4 to 62 fermions held together by a power-law potential in two dimensions

N identical fermions move in the two-dimensional continuum at zero total momentum, with H = Σpᵢ²/2m + Σv(rᵢⱼ) over all pairs and v(r) = r⁴. Units are ħ = m = 1. They have three spin states. Bound the bottom E of the spectrum when these hold 2 + 1 + 1, 4 + 4 + 3, 8 + 8 + 8 or 21 + 21 + 20 particles.

Bounds are rounded outwards (lower ones down, upper ones up), with each boson energy in the summary rounded up; error margins can move even an exact value by one in its last digit. Gaps come from the printed numbers.

Pairs. At zero total momentum H is the sum over pairs of ap² + v with a = 2/N (Hall–Post), so an even pair is above that operator's lowest even level, and an odd pair above its lowest odd one. Even pairs outnumber odd ones by at most Σ(column − row) over the Young diagram whose columns are the spin populations.
Stars. H is also half the sum, over each choice of a central particle, of the others moving independently around it in ap² + v with a = 1/(N − 1) (Lévy-Leblond). They must fill its levels by Pauli's rule. Let Fₙ be the sum of the lowest n states; labels such as 1p count the levels within a partial wave. A spin state with n particles then contributes [(N − n)Fₙ + nFₙ₋₁]/2.
Upper bounds come from determinants of oscillator orbitals, the lowest being exp(−r²/2s), filled in the order x, y, xx, xy, …. With Q quanta, their internal kinetic energy is (Q + (N − 1))/2s, and their potential energy is a sum of Talmi integrals Iₖ, the means of v in the densities r²ᵏ exp(−r²/2s). As v is convex in r², any tangent α + λr² lies below it, and that solvable problem bounds E from the same side (envelope theory).

N = 2 + 1 + 1. At a = 1/2 the even and odd levels are at least 1.477 and 3.398. The diagram gives 2, so at least 2 of the 6 pairs are odd, and E ≥ 4 × 1.477 + 2 × 3.398 ≥ 12.70. At a = 1/3 the lowest states are at or above 1.127 (1s) and 2.593 (1p ×2), so E ≥ F₂ + 4 F₁ = 1 × 3.720 + 4 × 1.127 ≥ 8.22. The determinant has Q = 1 and ⟨H⟩ = 2/s + 4I₀ + 2I₁. At s = 0.232, I₀, I₁, … ≈ 0.4306, 1.292, so ⟨H⟩ ≈ 8.62 + 4.31 and E ≤ 12.93. The tangent at r = 0.874 has α ≈ −0.5835 and λ ≈ 1.528, so E ≥ 6α + 4√(8λ) ≥ 10.48.

N = 4 + 4 + 3. At a = 2/11 the even and odd levels are at least 0.752 and 1.731. The diagram gives −5, so at least 30 of the 55 pairs are odd, and E ≥ 25 × 0.752 + 30 × 1.731 ≥ 70.73. At a = 1/10 the lowest states are at or above 0.505 (1s), 1.162 (1p ×2) and 1.923 (1d ×2), so E ≥ 7 F₄ + 8 F₃ + 1.5 F₂ = 7 × 4.752 + 8 × 2.829 + 1.5 × 1.667 ≥ 58.39. The determinant has Q = 10 and ⟨H⟩ = 10/s + (1257/64)I₀ + (403/16)I₁ + (75/32)I₂ + (99/16)I₃ + (105/64)I₄. At s = 0.147, I₀, I₁, … ≈ 0.1729, 0.5186, 1.037, 1.729, 2.593, so ⟨H⟩ ≈ 68.03 + 33.84 and E ≤ 101.87. The tangent at r = 0.846 has α ≈ −0.512249 and λ ≈ 1.43143, so E ≥ 55α + 20√(22λ) ≥ 84.06.

N = 8 + 8 + 8. At a = 1/12 the even and odd levels are at least 0.447 and 1.029. The diagram gives −60, so at least 168 of the 276 pairs are odd, and E ≥ 108 × 0.447 + 168 × 1.029 ≥ 221.1. At a = 1/23 the lowest states are at or above 0.289 (1s), 0.666 (1p ×2), 1.103 (1d ×2), 1.178 (2s) and 1.588 (1f ×2), so E ≥ 24 F₈ + 12 F₇ = 24 × 8.181 + 12 × 6.593 ≥ 275.4. The determinant has Q = 42 and ⟨H⟩ ≈ 32.5/s + 15516 s². At s = 0.102, ⟨H⟩ ≈ 318.63 + 161.43 and E ≤ 480.1. The tangent at r = 0.833 has α ≈ −0.4815 and λ ≈ 1.388, so E ≥ 276α + 65√(48λ) ≥ 397.6.

N = 21 + 21 + 20. At a = 1/31 the even and odd levels are at least 0.2376 and 0.5466. The diagram gives −549, so at least 1220 of the 1891 pairs are odd, and E ≥ 671 × 0.2376 + 1220 × 0.5466 ≥ 826. At a = 1/61 the lowest states are at or above 0.1513 (1s), 0.3481 (1p ×2), 0.5761 (1d ×2), 0.6149 (2s), 0.8288 (1f ×2), 0.8912 (2p ×2), 1.1020 (1g ×2), 1.1816 (2d ×2), 1.2090 (3s), 1.3932 (1h ×2), 1.4862 (2f ×2) and 1.5343 (3p ×2), so E ≥ 41 F₂₁ + 42 F₂₀ + 10 F₁₉ = 41 × 20.6582 + 42 × 19.1239 + 10 × 17.5896 ≥ 1826. The determinant has Q = 205 and ⟨H⟩ ≈ 133/s + (2.5029×10⁵) s². At s = 0.0643, ⟨H⟩ ≈ 2068.4 + 1034.8 and E ≤ 3104. The tangent at r = 0.821 has α ≈ −0.45433 and λ ≈ 1.3481, so E ≥ 1891α + 266√(124λ) ≥ 2580.

Summary. The first bound puts every pair in the even level. The gap is between the best lower bound and the upper one, relative to the trial state's kinetic energy.
N | no Pauli rule | parity | stars | envelope | upper bound | gap
2 + 1 + 1 | 8.86 | 12.70 | 8.22 | 10.48 | 12.93 | 2.7% (parity)
4 + 4 + 3 | 41.36 | 70.73 | 58.39 | 84.06 | 101.87 | 26% (envelope)
8 + 8 + 8 | 123.3 | 221.1 | 275.4 | 397.6 | 480.1 | 26% (envelope)
21 + 21 + 20 | 449 | 826 | 1826 | 2580 | 3104 | 25% (envelope)
Subtracting the energy of a Gaussian state of as many bosons proves that antisymmetry costs at least 12.70 − 9.01 = 3.69 for N = 4, 84.06 − 42.04 = 42.02 for N = 11, 397.6 − 125.4 = 272.2 for N = 24 and 2580 − 457 = 2123 for N = 62.